The magnetization curve of the spin-½ Heisenberg two-leg ladder

Each cell n ∈ ℤ has spins aₙ and bₙ of length ½ (ħ = 1), and

H = H₀ − h Sᶻ_total, with H₀ = Σₙ [aₙ·aₙ₊₁ + bₙ·bₙ₊₁ + 0.5 aₙ·bₙ].

Bound M, the ground state's Sᶻ per cell, for h ≥ 0.

Bounds on energies, M and h are rounded outwards (lower ones down, upper ones up). Widths come from the printed bounds.

Let e(h) be the ground-state energy per cell. At h = 0.8, the translates of

K = 0.5 a₁·a₂ + 0.5 a₂·a₃ + 0.5 b₁·b₂ + 0.5 b₂·b₃ + 0.5 a₂·b₂ − 0.12 aᶻ₁ − 0.56 aᶻ₂ − 0.12 aᶻ₃ − 0.12 bᶻ₁ − 0.56 bᶻ₂ − 0.12 bᶻ₃

add up to H. The lowest sectors of K begin at −1.086 for total Sᶻ = −1 (15 states), −1.1511 for 0 (20), −1.143 for 1 (15) and −0.846 for 2 (6). So e(0.8) ≥ −1.152.

Below, L ≤ e comes in the same way from clusters of up to eleven spins, with optimized weights. These are separate certificates, which are not printed, and L(0.8) = −1.066 improves on the bound from K. A matrix-product state with ⟨H₀⟩ ≤ ε and magnetization m (both rounded safely) gives e ≤ U = ε − hm, rounded up. Reversing all spins shows that M ≥ 0 for h > 0. A ground state at h is a trial state at h′, so (h′ − h)M ≤ U(h) − L(h′), and the best h′ on each side gives the last column. A cluster certificate proves M = 1 for h > 2.501.

h | ε | m | U | L | proved M
0 | −0.9688 | 0 | −0.9688 | −1 | within ±0.12
0.2 | −0.9688 | 0 | −0.9688 | −1.004 | 0 to 0.17
0.4 | −0.9468 | 0.0764 | −0.9773 | −1.017 | 0 to 0.22
0.6 | −0.919 | 0.132 | −0.9982 | −1.037 | 0 to 0.28
0.8 | −0.88 | 0.1876 | −1.03 | −1.066 | 0.04 to 0.33
1 | −0.8279 | 0.2455 | −1.0734 | −1.108 | 0.09 to 0.38
1.2 | −0.7599 | 0.3072 | −1.1285 | −1.161 | 0.15 to 0.44
1.4 | −0.6726 | 0.3743 | −1.1966 | −1.223 | 0.22 to 0.50
1.6 | −0.5613 | 0.4484 | −1.2787 | −1.303 | 0.29 to 0.58
1.8 | −0.42 | 0.5314 | −1.3765 | −1.396 | 0.38 to 0.66
2 | −0.2426 | 0.6247 | −1.492 | −1.509 | 0.48 to 0.73
2.2 | −0.0249 | 0.7283 | −1.6271 | −1.6372 | 0.59 to 0.84
2.4 | 0.2622 | 0.8528 | −1.7845 | −1.7933 | 0.73 to 0.96
2.6 | 0.625 | 1 | −1.975 | −1.975 | 1

The trial states stay at m ≈ 0 from h = 0 to 0.2, but with U − L up to 0.0352 there, M is held only loosely. The trial state at h = 0 has, averaged over n, ⟨aₙ·aₙ₊₁⟩ = −0.413, ⟨bₙ·bₙ₊₁⟩ = −0.413 and ⟨aₙ·bₙ⟩ = −0.284.

At h = 0.2, the rows 0 and 0.8 give (−1 + 0.9688)/0.2 ≤ M ≤ (−0.9688 + 1.066)/0.6. That interval depends on the cluster (a run of sites in the order a₁, b₁, a₂, …) as follows. The row a₁…b₃ beats the −1.152 of K on the same cluster, because K has simple weights in place of the optimal ones.

best of up to three clusters of each length, by the sum of both L | L(0) | L(0.8) | M(0.2) | width, as a part of saturation | time
a₁…b₂ | −1.527 | −1.527 | 0 to 0.94 | 94% | 0.02 s
a₁…a₃ | −1.281 | −1.334 | 0 to 0.61 | 61% | 0.04 s
a₁…b₃ | −1.069 | −1.146 | 0 to 0.30 | 30% | 0.09 s
a₁…a₄ | −1.056 | −1.126 | 0 to 0.27 | 27% | 0.1 s
a₁…b₄ | −1.051 | −1.092 | 0 to 0.21 | 21% | 0.5 s
a₁…a₅ | −1.025 | −1.085 | 0 to 0.20 | 20% | 0.9 s
a₁…b₅ | −1.007 | −1.076 | 0 to 0.18 | 18% | 1 s
first table (up to 11 spins) | −1 | −1.066 | 0 to 0.17 | 17% | 3 s

The rounded table can't prove an exactly flat plateau, but it limits how wide one can be. A state of magnetization M has ⟨H₀⟩ ≥ L + hM for every row of the first table. To be a ground state it must lie at or below every trial energy, which is possible only between the fields listed here for chosen values of M.

M | ⟨H₀⟩ ≥ | lowest h | highest h
0 | −1 | 0 | (−0.919 + 1)/0.132 ≤ 0.62
1/2 | −0.496 | (−0.496 + 0.6726)/(0.5 − 0.3743) ≥ 1.40 | (−0.2426 + 0.496)/(0.6247 − 0.5) ≤ 2.04